Lattice gas on the hcp lattice, with a hard core and V₄′

The infinite hcp lattice consists of the integer points (x, y, z) with x − y ≡ 0 mod 3 for even z and x − y ≡ 1 mod 3 for odd z, with metric R² = x² + xy + y² + 2z². Each site has an occupation n = 0 or 1, and H = Σ V nᵢnⱼ, counting each pair once, with couplings labelled by symmetry class. No two particles may form a pair of class 1, 1′, 2 or 3.

class | R² | example | pairs per site
1 | 3 | (0,0,0) to (1,1,0), Δz = 0 | 3
1′ | 3 | (0,0,0) to (1,0,1), Δz = ±1 | 3
2 | 6 | (0,0,0) to (0,2,1) | 3
3 | 8 | (0,0,0) to (0,0,2) | 1
4′ | 9 | (0,0,0) to (3,0,0), Δz = 0 | 3

Bound the least energy per site E₀ at each density θ from 0 to close packing, for V₄′ = 1.

With spatial averages θ = ⟨n⟩ and P = ⟨nᵢnⱼ⟩, the energy per site is E = 3V₄′P₄′. An inequality that holds in every state of a small cluster can be averaged over all the cluster's symmetry images. That makes it a linear constraint on these moments in any configuration, periodic or not. Below, a, b, c, … are the values on a cluster's sites, in order, and brackets give the classes of their pairs. Coexisting domains of two structures attain the chord between their points (θ, E). Kanamori's method proves a chord to be E₀ by writing E minus the chord as a sum of nonnegative terms.

For V₄′ = 1, E = 3P₄′. A search of periodic cells suggests these structures, with moments (θ, P₄′):
I: the empty lattice; (0, 0); E = 0
II: particles only at (0,0,0), with periods (2,−1,2), (−2,1,2), (2,2,0) (8-site cell, space group Fmm2); (1/8, 0); E = 0
III: particles only where 2x − z ≡ 0 mod 7 (14-site cell, space group C2/c); (1/7, 1/21); E = 1/7
IV: particles only where 2x − z ≡ 0 mod 6 (6-site cell, space group R32); (1/6, 1/6); E = 1/2

Chord I–II is exact, as E = 3P₄′ ≥ 0.
On the 26-site cluster a (2,−1,0), b (0,0,0), c (3,0,0), d (1,1,0), e (−1,2,0), f (2,2,0), g (0,3,0), k (2,−2,1), l (0,−1,1), m (3,−1,1), o (1,0,1), p (4,0,1), r (−1,1,1), s (2,1,1), t (0,2,1), u (3,2,1), v (−2,3,1), w (1,3,1), β (−1,4,1), γ (2,−1,2), ζ (0,0,2), η (3,0,2), κ (1,1,2), ξ (−1,2,2), π (2,2,2), ρ (0,3,2), add these lines, whose means follow the arrows:
  −(k + l + p + u + v + β) − 2(a + b + c + e + f + g + m + r + w + γ + ζ + η + ξ + π + ρ) − 4(d + κ) − 6(o + s + t) → −62θ
  ae + af + bc + bg + cg + ef + ks + lt + op + ov + sβ + tu + γξ + γπ + ζη + ζρ + ηρ + ξπ → 18P₄′
  ap + bv + ck + el + fβ + gu + kη + lξ + pγ + uρ + vζ + βπ − (ar + bm + cw + ew + fm + gr + mζ + mπ + rγ + rρ + wη + wξ) → 0, in a further class 4, with R² = 9
  2(aη + bξ + cγ + eζ + fρ + gπ) − 2(aζ + bγ + cπ + eρ + fη + gξ) → 0, in a further class 5, with R² = 11
Over 1,223 allowed states the least sum is −8, so L₁ = 4 − 31θ + 9P₄′ ≥ 0.
On a cluster of 24 sites, optimized weights (not listed), checked on all 882 allowed states, give L₂ = 9 − 70θ + 33P₄′ ≥ 0.
Chord II–III is not proved: E − (8θ − 135/131) = (18/131)L₁ + (7/131)L₂ ≥ 0 falls 4/131 short, at moments (17/131, 1/393) for which no structure was found.
On the 13-site cluster a (2,−1,0), b (0,0,0), c (1,1,0), d (−1,2,0), e (0,−1,1), f (1,0,1), g (−1,1,1), k (2,1,1), l (0,2,1), m (2,−1,2), o (0,0,2), p (1,1,2), r (−1,2,2), add:
  3(a + m) − 3(e + k) − 5(b + c + o + p) − 8(d + f + g + l + r) → −60θ
  3(ad + el + gk + mr) → 12P₄′
  3(de + dk + er + kr) − 3(ag + al + gm + lm) → 0, in class 4
  5(br + cr + do + dp) + 2(bp + co) − 6(ao + ap + bm + cm) → 0, in class 5
Over 53 allowed states the least sum is −8, so L₃ = 2 − 15θ + 3P₄′ ≥ 0.
Chord III–IV is exact, as E − (15θ − 2) = L₃ ≥ 0.
On (0,0,0), (3,0,0) [in class 4′], L₄ = ⟨a(1−b)⟩ = θ − P₄′ ≥ 0.
Also 1/6 − θ = (1/12)L₃ + (1/4)L₄, so IV is close-packed.

A linear program at fixed θ also bounds E₀, starting from the range that the one-site moment leaves each term alone (Fréchet's inequalities). The table gives its bound at the θ of II, III and IV as larger clusters are admitted, and the worst gap there, relative to |E| = 1/2 of IV.

θ | 1/8 | 1/7 | 1/6 | gap
each term alone (Fréchet) | 0 | 0 | 0 | 100%
plus L on ≤ 13 sites | 0 | 1/7 | 1/2 | 0
plus L on ≤ 24 sites | 0 | 1/7 | 1/2 | 0
plus L on ≤ 26 sites | 0 | 1/7 | 1/2 | 0

The searches whose results were kept took 1 s, with candidate clusters and inequalities already listed.